Ising chain, with J₁, J₂, K, L and h

An infinite chain has spins σ = ±1. The energy is the sum over i of w = J₁σᵢ₋₁σᵢ + J₂σᵢ₋₂σᵢ + Kσᵢ₋₂σᵢ₋₁σᵢ + Lσᵢ₋₄σᵢ₋₂σᵢ − hσᵢ. Bound the least energy per site, E₀, over all sequences, for (J₁, J₂, K, L, h) = (−2, 1, −1, 2, 2), (1, 9, 2, −6, 4) and (3, 4, −2, −3, 1).

A sequence is a walk v → v′ on 16 states, the last four symbols, and w(x) is the cost of appending x. For any function u, u(v′) − u(v) telescopes, so E₀ ≥ min [w + u(v′) − u(v)] over all steps. Any cycle's mean cost is an upper bound, and the best u reaches the minimum mean cycle.

For (−2, 1, −1, 2, 2), no step is cheaper than appending + to ++−+, so E₀ ≥ −2 − 1 + 1 − 2 − 2 = −6.

v | w(+) | w(−)
++++ | −2 | 2
+++− | 4 | −4
++−+ | −6 | 6
++−− | −4 | 4
+−++ | −2 | 2
+−+− | 4 | −4
+−−+ | −6 | 6
+−−− | −4 | 4
−+++ | −6 | 6
−++− | 0 | 0
−+−+ | −2 | 2
−+−− | 0 | 0
−−++ | −6 | 6
−−+− | 0 | 0
−−−+ | −2 | 2
−−−− | 0 | 0

Write the state as abde. A linear program finds the best polynomial u of each degree.
Karp's algorithm finds the cycle (++++−−), which gives E₀ ≤ −4. Gaps are relative to the full range of the energy per site, from the minimum to the maximum mean cycle, 7.
Degree 1, 4 coefficients: u = (a + b + 2d)/3 gives E₀ ≥ −16/3, a gap of 19%.
Degree 2, 10 coefficients: u = a + b + d + 2e + de gives E₀ ≥ −4. Then no excess Δ = w + u(v′) − u(v) + 4 is negative:

v | u | Δ(+) | Δ(−)
++++ | 6 | 2 | 0
+++− | 0 | 10 | 0
++−+ | 2 | 0 | 6
++−− | 0 | 0 | 6
+−++ | 4 | 2 | 0
+−+− | −2 | 10 | 0
+−−+ | 0 | 0 | 6
+−−− | −2 | 0 | 6
−+++ | 4 | 0 | 6
−++− | −2 | 8 | 6
−+−+ | 0 | 6 | 4
−+−− | −2 | 6 | 4
−−++ | 2 | 0 | 6
−−+− | −4 | 8 | 6
−−−+ | −2 | 6 | 4
−−−− | −4 | 6 | 4

Δ vanishes along ++−− → +−−+ → −−++ → −+++ → ++++ → +++− → ++−−, which repeats (++++−−), so E₀ = (J₁ − J₂ + K − 3L − h)/3 = −4. No other cycle ties. A cheapest fault, …(++++−−) +++++−− (++++−−)…, pays 2 on ++++ → ++++. Now vary K alone. As E₀ is concave, certificates at the crossings and limits (not shown) prove the whole table.

a ground state | E₀ | range
(+) | K − 1 | K ≤ −4
(++++−−) | (K − 11)/3 | −4 ≤ K ≤ 1
(++−) | (−7 − 3K)/3 | K ≥ 1

For (1, 9, 2, −6, 4), no step is cheaper than appending + to −+−+, so E₀ ≥ 1 − 9 − 2 − 6 − 4 = −20.

v | w(+) | w(−)
++++ | 2 | −2
+++− | −4 | 4
++−+ | −8 | 8
++−− | −6 | 6
+−++ | 2 | −2
+−+− | −4 | 4
+−−+ | −8 | 8
+−−− | −6 | 6
−+++ | 14 | −14
−++− | 8 | −8
−+−+ | −20 | 20
−+−− | −18 | 18
−−++ | 14 | −14
−−+− | 8 | −8
−−−+ | −20 | 20
−−−− | −18 | 18

Karp's algorithm finds the cycle (++−−), which gives E₀ ≤ −9. Gaps are relative to the full range, 27.
Degree 1, 4 coefficients: u = 6a + 6b + 5d + 4e gives E₀ ≥ −10, a gap of 3.7%.
Degree 2, 10 coefficients: u = (7a + 8b + 7d − 19ad + 2ae − 22be)/4 gives E₀ ≥ −9. Then no excess Δ = w + u(v′) − u(v) + 9 is negative:

v | u | Δ(+) | Δ(−)
++++ | −17/4 | 11 | 17
+++− | 23/4 | 1 | 19
++−+ | 7/4 | 2 | 6
++−− | 47/4 | 0 | 0
+−++ | 11/4 | 9 | 17
+−+− | −37/4 | 2 | 22
+−−+ | 35/4 | 0 | 6
+−−− | −13/4 | 1 | 3
−+++ | 3/4 | 18 | 0
−++− | 51/4 | 6 | 0
−+−+ | −49/4 | 4 | 32
−+−− | −1/4 | 0 | 24
−−++ | 31/4 | 16 | 0
−−+− | −9/4 | 7 | 3
−−−+ | −21/4 | 2 | 32
−−−− | −61/4 | 1 | 27

Δ vanishes along ++−− → +−−+ → −−++ → −++− → ++−−, which repeats (++−−), so E₀ = −J₂ = −9. No other cycle ties. A cheapest fault, …(++−−) −++−− (++−−)…, pays 1 on +−−− → −−−+ and 2 on −−−+ → −−++, or 3 in all. Now vary h ≥ 0 alone.

a ground state | E₀ | range
(++−−−−) | (h − 28)/3 | 0 ≤ h ≤ 1
(++−−) | −9 | 1 ≤ h ≤ 10
(+++−) | (−8 − h)/2 | 10 ≤ h ≤ 20
(+) | 6 − h | h ≥ 20

For (3, 4, −2, −3, 1), no step is cheaper than appending + to −+−−, so E₀ ≥ −3 − 4 − 2 − 3 − 1 = −13.

v | w(+) | w(−)
++++ | 1 | −1
+++− | −1 | 1
++−+ | 3 | −3
++−− | −7 | 7
+−++ | 1 | −1
+−+− | −1 | 1
+−−+ | 3 | −3
+−−− | −7 | 7
−+++ | 7 | −7
−++− | 5 | −5
−+−+ | −3 | 3
−+−− | −13 | 13
−−++ | 7 | −7
−−+− | 5 | −5
−−−+ | −3 | 3
−−−− | −13 | 13

Degree 1, 4 coefficients: u = 3a + 3b + 4d + 3e gives E₀ ≥ −7. Then no excess Δ = w + u(v′) − u(v) + 7 is negative:

v | u | Δ(+) | Δ(−)
++++ | 13 | 8 | 0
+++− | 7 | 4 | 0
++−+ | 5 | 12 | 0
++−− | −1 | 0 | 8
+−++ | 7 | 8 | 0
+−+− | 1 | 4 | 0
+−−+ | −1 | 12 | 0
+−−− | −7 | 0 | 8
−+++ | 7 | 20 | 0
−++− | 1 | 16 | 0
−+−+ | −1 | 12 | 12
−+−− | −7 | 0 | 20
−−++ | 1 | 20 | 0
−−+− | −5 | 16 | 0
−−−+ | −7 | 12 | 12
−−−− | −13 | 0 | 20

Δ vanishes along −+−− → +−−+ → −−+− → −+−−, which repeats (+−−), so E₀ = (3K + 3L + h − J₁ − J₂)/3 = −7. No other cycle ties. A cheapest fault, …(+−−) ++−−+−− (+−−)…, pays 12 on +−−+ → −−++. Now vary K alone.

a ground state | E₀ | range
(+−−) | K − 5 | K ≤ 1
(++−−) | −4 | 1 ≤ K ≤ 3
(+++−+−) | (−9 − K)/3 | 3 ≤ K ≤ 9/2
(++−+−) | (−9 − 3K)/5 | 9/2 ≤ K ≤ 16/3
(++−) | (1 − 3K)/3 | K ≥ 16/3